The magnetization curve of a spin-½ Heisenberg strip with four sites, one triangle and one pendant spin per cell

Each cell n ∈ ℤ has spins aₙ, bₙ, cₙ and dₙ of length ½ (ħ = 1), and

H = H₀ − h Sᶻ_total, with H₀ = Σₙ [aₙ·bₙ + aₙ·dₙ + dₙ·aₙ₊₁ + bₙ·cₙ + dₙ·dₙ₊₁].

Bound M, the ground state's Sᶻ per cell, for h ≥ 0.

Bounds on energies, M and h are rounded outwards (lower ones down, upper ones up). Widths come from the printed bounds.

Let e(h) be the ground-state energy per cell. At h = 3, the translates of

K = a₂·b₂ + a₂·d₂ + d₁·a₂ + b₂·c₂ + d₁·d₂ − 3 aᶻ₂ − 3 bᶻ₂ − 3 cᶻ₂ − 1.5 dᶻ₁ − 1.5 dᶻ₂

add up to H. The lowest sectors of K begin at −1.352 for total Sᶻ = −½ (10 states), −3.25 for ½ (10), −4.75 for 3/2 (5) and −4.75 for 5/2 (1). So e(3) ≥ −4.75.

Below, L ≤ e comes in the same way from clusters of up to ten spins, with the best added operator that cancels between translates. A matrix-product state with ⟨H₀⟩ ≤ ε and magnetization m (both rounded safely) gives e ≤ U = ε − hm, rounded up. Reversing all spins shows that M ≥ 0 for h > 0. A ground state at h is a trial state at h′, so (h′ − h)M ≤ U(h) − L(h′), and the best h′ on each side gives the last column. A cluster certificate proves M = 2 for h > 3.001.

h | ε | m | U | L | proved M
0 | −1.6388 | 0 | −1.6388 | −1.668 | within ±0.29
0.25 | −1.5923 | 0.3333 | −1.6756 | −1.71 | 0.03 to 0.54
0.5 | −1.5515 | 0.4427 | −1.7728 | −1.817 | 0.25 to 0.61
0.75 | −1.5177 | 0.5 | −1.8927 | −1.941 | 0.36 to 0.68
1 | −1.4576 | 0.567 | −2.0246 | −2.077 | 0.41 to 0.79
1.25 | −1.3057 | 0.7 | −2.1807 | −2.228 | 0.48 to 0.95
1.5 | −0.9025 | 1 | −2.4025 | −2.416 | 0.69 to 1.32
1.75 | −0.0649 | 1.5 | −2.6899 | −2.732 | 1.09 to 1.63
2 | −0.0649 | 1.5 | −3.0649 | −3.109 | 1.33 to 1.69
2.25 | 0.1496 | 1.6003 | −3.451 | −3.502 | 1.43 to 1.74
2.5 | 0.3318 | 1.6771 | −3.8609 | −3.917 | 1.50 to 1.78
2.75 | 0.5619 | 1.7645 | −4.2904 | −4.334 | 1.57 to 1.84
3 | 1.25001 | 2 | −4.74999 | −4.75 | 1.66 to 2
3.25 | 1.25 | 2 | −5.25 | −5.25 | 2

The trial states stay at m ≈ 3/2 (3/4 of saturation) from h = 1.75 to 2, but with U − L up to 0.0441 there, M is held only loosely. The trial state at h = 1.75 has, averaged over n, ⟨aᶻₙ⟩ = 0.378, ⟨bᶻₙ⟩ = 0.484, ⟨cᶻₙ⟩ = 0.499, ⟨dᶻₙ⟩ = 0.139, ⟨aₙ·bₙ⟩ = 0.137, ⟨aₙ·dₙ⟩ = −0.100, ⟨dₙ·aₙ₊₁⟩ = −0.100, ⟨bₙ·cₙ⟩ = 0.237 and ⟨dₙ·dₙ₊₁⟩ = −0.240.

At h = 2, the rows 1.75 and 3 give (−2.732 + 3.0649)/0.25 ≤ M ≤ (−3.0649 + 4.75)/1. That interval depends on the cluster (a run of sites in the order a₁, b₁, c₁, d₁, a₂, …) as follows.

best of up to three clusters of each length, by the sum of both L | L(1.75) | L(3) | M(2) | width, as a part of saturation | time
d₁…d₂ | −2.87501 | −4.75 | 0.75 to 1.69 | 47% | 0.09 s
c₁…d₂ | −2.87501 | −4.75001 | 0.75 to 1.69 | 47% | 0.1 s
b₁…d₂ | −2.87501 | −4.75001 | 0.75 to 1.69 | 47% | 0.2 s
a₁…d₂ | −2.87501 | −4.75001 | 0.75 to 1.69 | 47% | 0.4 s
a₁…a₃ | −2.87501 | −4.75001 | 0.75 to 1.69 | 47% | 1 s
first table (up to 10 spins) | −2.732 | −4.75 | 1.33 to 1.69 | 18% | 6 s

The rounded table can't prove an exactly flat plateau, but it limits how wide one can be. A state of magnetization M has ⟨H₀⟩ ≥ L + hM for every row of the first table. To be a ground state it must lie at or below every trial energy, which is possible only between the fields listed here for chosen values of M.

M | ⟨H₀⟩ ≥ | lowest h | highest h
0 | −1.668 | 0 | (−1.5923 + 1.668)/0.3333 ≤ 0.23
1 | −0.916 | (−0.916 + 1.3057)/(1 − 0.7) ≥ 1.29 | (−0.0649 + 0.916)/(1.5 − 1) ≤ 1.71
3/2 | −0.107 | (−0.107 + 0.9025)/(1.5 − 1) ≥ 1.59 | (0.3318 + 0.107)/(1.6771 − 1.5) ≤ 2.48